Band bottom of a hexagonal array of antidots with plane group p6mm

A particle in the infinite continuum has H = −∇²/(4π²) + V. The cell is spanned by two unit vectors 120° apart. With centres in fractional coordinates, V = 0.3 in a disc of radius 0.37 centred at (0, 0); and V = 0 elsewhere. Bound its least energy E₀.

Bounds are rounded outwards (lower ones down, upper ones up), and each term in a sum's upper bound is rounded up. Percentage widths come from the printed numbers.

The discs fill f = π×0.37²/(√3/2) ≈ 0.496618 of the cell. So ⟨V⟩ ≈ 0.148985, its variance is σ² ≈ 0.02250, and 0 ≤ E₀ ≤ 0.1490. Wave vectors are listed in the reciprocal basis, so exp(2πi G·r) is periodic for integers G = (h, j), and |G|² = (4/3)[h² + hj + j²]. The ground state is periodic, and every wave but the constant has kinetic energy t = |G|² ≥ 4/3. Temple's bound is ⟨V⟩ − σ²/(4/3 − ⟨V⟩) ≥ 0.1299. Capping all those t at 4/3 lowers H to 4/3 + V minus 4/3 times the projector on the constant. So E is a lower bound if 4/3 + V − E is positive, with harmonic mean at least 4/3. At E = 0.1323 that mean is 1/(0.496618/(4/3 + 0.1677) + 0.503382/(4/3 − 0.1323)) ≈ 1.33338.

The Fourier coefficients are V(G) = V f F S, where F = 2J₁(x)/x at x = 2π|G| × radius, and S is the mean of exp(−2πi G·r) over the centres. Let w sum |V(G)|² over a set of equivalent G, so that by Parseval the w total σ². Off the constant, H ≥ t, so by the Schur complement any E below 4/3 with Σ w/(t − E) ≤ ⟨V⟩ − E is a lower bound. Try E = 0.1355, with F and w calculated from unrounded values:

G | count | t | x | F | S | w | w/(t − 0.1355) ≤
(1, 0) | 6 | 4/3 | 2.68 | 0.333 | 1 | 0.01473 | 0.01230
(1, 1) | 6 | 4 | 4.65 | −0.115 | 1 | 0.001771 | 0.00046
(2, 0) | 6 | 16/3 | 5.37 | −0.129 | 1 | 0.002211 | 0.00043
(2, 1) | 12 | 28/3 | 7.10 | 0.007 | 1 | 1.41×10⁻⁵ | 0.00001
(3, 0) | 6 | 12 | 8.05 | 0.060 | 1 | 0.000480 | 0.00005
(2, 2) | 6 | 16 | 9.30 | 0.043 | 1 | 0.000248 | 0.00002
(3, 1) | 12 | 52/3 | 9.68 | 0.025 | 1 | 0.000168 | 0.00001
(4, 0) | 6 | 64/3 | 10.74 | −0.024 | 1 | 7.81×10⁻⁵ | 0.00001

The remaining 0.00280, or 12% of σ², has t ≥ 76/3 and adds at most 0.00012. The total, 0.01341, is under ⟨V⟩ − E ≥ 0.01348, so E₀ ≥ 0.1355, which beats 0.1323.

Now keep all waves below t = Λ, and write [g] for a function's matrix in them. Schur's bound subtracts ([V²] − [V]²)/(Λ − E) from [V]. Capping the kinetic energy at Λ replaces [V] by [1/(Λ + V − E)]⁻¹ − Λ + E, since a positive g is at least [1/g]⁻¹. Either way, E is a lower bound if t plus that matrix has no eigenvalue below E.

waves | Λ | Ritz (upper) | Schur | capped | width/(⟨V⟩ − E₀) | time
1 | 4/3 | 0.149 | 0.130 | 0.132 | 145% | 3 ms
7 | 4 | 0.1384 | 0.1361 | 0.1362 | 19% | 4 ms
19 | 28/3 | 0.13740 | 0.13696 | 0.13697 | 3.7% | 4 ms
73 | 28 | 0.137301 | 0.137212 | 0.137212 | 0.76% | 13 ms
199 | 76 | 0.137276 | 0.137255 | 0.137255 | 0.18% | 64 ms
595 | 676/3 | 0.1372699 | 0.1372661 | 0.1372661 | 0.032% | 0.6 s

So 0.1372661 ≤ E₀ ≤ 0.1372699. From 73 waves on, the width falls about as Λ^−1.5. The Ritz state has kinetic energy 0.011, and 42% of its weight in the discs, which fill 50%.

Second-order perturbation theory has Σw/t ≈ 0.01105 + 0.00044 + 0.00041 + 2×10⁻⁶ + 0.00004 + 0.00002 + 0.00001 + 4×10⁻⁶, plus at most 0.00012. Its energy, in [0.1368, 0.1371], is provably too low.

At other strengths:

V scaled by | ⟨V⟩ | capped, one wave | E₀ from 199 waves
−1 | −0.1490 | −0.1657 | [−0.16115, −0.16113]
0.25 | 0.0372 | 0.0361 | [0.03649, 0.03650]
1 | 0.1490 | 0.1323 | [0.137255, 0.137276]
4 | 0.5959 | 0.3667 | [0.43177, 0.43210]